Exactly solvable pieces for the SU(6) Heisenberg model on the simple cubic lattice with third-neighbour bonds, J = (1, 1)

SU(6) spins, each with six colours, sit on the infinite simple cubic lattice with third-neighbour bonds. Its 3D cell has one site (A), and A(1,0,0) is A shifted by (1,0,0) cells. Each cell's seven bonds form two symmetry classes:
class 1, J₁ = 1: A–A(1,0,0), A–A(0,1,0), A–A(0,0,1) (first neighbours, making a connected net)
class 2, J₂ = 1: A–A(1,1,1), A–A(1,1,−1), A–A(1,−1,1), A–A(1,−1,−1) (third neighbours, making separate nets)
H = Σ J Pᵢⱼ counts each bond once, and Pᵢⱼ swaps two sites' colours. Bound the ground-state energy per site, e.

Decimal bounds are rounded outwards (lower ones down, upper ones up). Gaps and percentages come from the printed numbers.

Let pₖ be the mean of ⟨P⟩ over class k. The classes have 3 and 4 bonds per site, so e = 3p₁ + 4p₂. An operator inequality on a small piece, averaged over its symmetry copies, constrains p₁ and p₂ in any state. Minimizing e under such constraints gives a lower bound. A piece's sites are numbered as listed. The sum C of all swaps within a set equals Σ (column − row) over the boxes of its Young diagram, which has at most six rows, and subsets' diagrams combine by the Littlewood–Richardson rule. Diagrams are given by row lengths, in the order of the C terms.

Single bonds allow −1 ≤ p₁, p₂ ≤ 1, so e ≥ −7, with the optimum p = (−1, −1).

Stars.
(a) On the 14-arm star {A, A(1,0,0), A(−1,0,0), A(0,1,0), A(0,−1,0), A(0,0,1), A(0,0,−1), A(1,1,1), A(1,1,−1), A(1,−1,1), A(1,−1,−1), A(−1,1,1), A(−1,1,−1), A(−1,−1,1), A(−1,−1,−1)}, the sum of the 14 swaps = C(1…15) − C(2…15) has minimum −5, at [3⁴,2,1] [3⁴,2] (C = −18, −13), [4,3,3,2,2,1] [4,3,3,2,2] (C = −14, −9), [4,3³,1,1] [4,3³,1] (C = −12, −7) and others, and next −4. Its six class-1 and eight class-2 bonds give 6p₁ + 8p₂ ≥ −5, which the last optimum's −14 violates.
By (a), e = (1/2)(6p₁ + 8p₂) ≥ −5/2, now at p = (0, −5/8).

Complete multipartite pieces.
(b) On the complete bipartite graph of 2 + 5 sites {A, A(2,0,0), A(1,0,0), A(1,1,1), A(1,1,−1), A(1,−1,1), A(1,−1,−1)}, P₁₃+P₁₄+P₁₅+P₁₆+P₁₇+P₂₃+P₂₄+P₂₅+P₂₆+P₂₇ = C(1…7) − C(3…7) − C(1,2) has minimum −8, at [2,1⁵] [2,1³] [1,1] (C = −14, −5, −1), and next −6, for example at [2,2,1³] [2,2,1] [1,1] (C = −9, −2, −1). Its bonds 1–3, 2–3 (class 1) and 1–4, 1–5, 1–6, 1–7, 2–4, 2–5, 2–6, 2–7 (class 2) give 2p₁ + 8p₂ ≥ −8, which the last optimum's −5 satisfies.
They gain nothing, as p = (0, −5/8) still satisfies all 12 inequalities kept for these pieces. The others aren't listed here.

Trial states give upper bounds.
A group of n sites, antisymmetrized in n colours, has P = −1 inside. Between groups of n and m sites with s colours in common, ⟨P⟩ = s/(nm).
Colour {A, A(−1,0,0), A(0,1,0), A(0,0,−1), A(−1,1,0)} with 1,2,3,4,5 and {A(0,1,2)} with 6, and repeat by (1,0,1), (1,0,−2) and (0,2,0). Then p₁ = (5 × (−1) + 6 × 0 + 7 × 1/5)/18 = −1/5 and p₂ = (−1 + 8 × 0 + 15 × 1/5)/24 = 1/12, so e ≤ −4/15 < −0.2666.
Colour {A, A(0,−1,0), A(0,0,1), A(0,0,−1), A(1,−1,0), A(−1,−1,0)} with 1,2,3,4,5,6, and repeat by (1,1,−2), (1,0,1) and (0,2,0). Then p₁ = (5 × (−1) + 13 × 1/6)/18 = −17/108 and p₂ = (4 × (−1) + 20 × 1/6)/24 = −1/36, so e ≤ −7/12 < −0.5833.
Random colours have e = 7/6, and the second state gains 7/4 on that.

Each row keeps the pieces above it, except in the last column. Gaps run from the exact fractions above to the −7/12 of the second state, relative to that gain.
pieces added | inequalities kept for these pieces (the strongest for each left side) | e ≥ | gap | e ≥ from these and single bonds
single bonds | 4 | −7.0000 | 367% | −7.0000
stars | 6 | −2.5000 | 110% | −2.5000
complete multipartite pieces | 12 | −2.5000 | 110% | −5.0910
The last column also rests on:
  12p₁ + 4p₂ ≥ −10, from equal weights on the complete bipartite graph of 4 + 4 sites {A, A(1,1,0), A(1,0,1), A(0,1,1), A(1,0,0), A(0,1,0), A(0,0,1), A(1,1,1)}
  for complete multipartite pieces, e = (9/22)(2p₁ + 8p₂) + (2/11)(12p₁ + 4p₂) ≥ −36/11 − 20/11 = −56/11
Of the inequalities kept in all rows together, 15 aren't printed above, as no bound in the table needs them.

So −2.5000 ≤ e ≤ −0.5833. With e ≤ −7/12, single bonds and the lettered inequalities force p₂ ≤ 0.605.

With unweighted pieces alone, the bound depends on the number of colours as follows:
colours | inequalities that decide | e ≥
2 | 6p₁ + 8p₂ ≥ −1 (14-arm star) | −1/2
3 | 6p₁ + 8p₂ ≥ −2 (14-arm star) | −1
4 | 6p₁ + 8p₂ ≥ −3 (14-arm star) | −3/2
5 | 6p₁ + 8p₂ ≥ −4 (14-arm star) | −2
6 | 6p₁ + 8p₂ ≥ −5 (14-arm star) | −5/2
8 | 6p₁ + 8p₂ ≥ −7 (14-arm star) | −7/2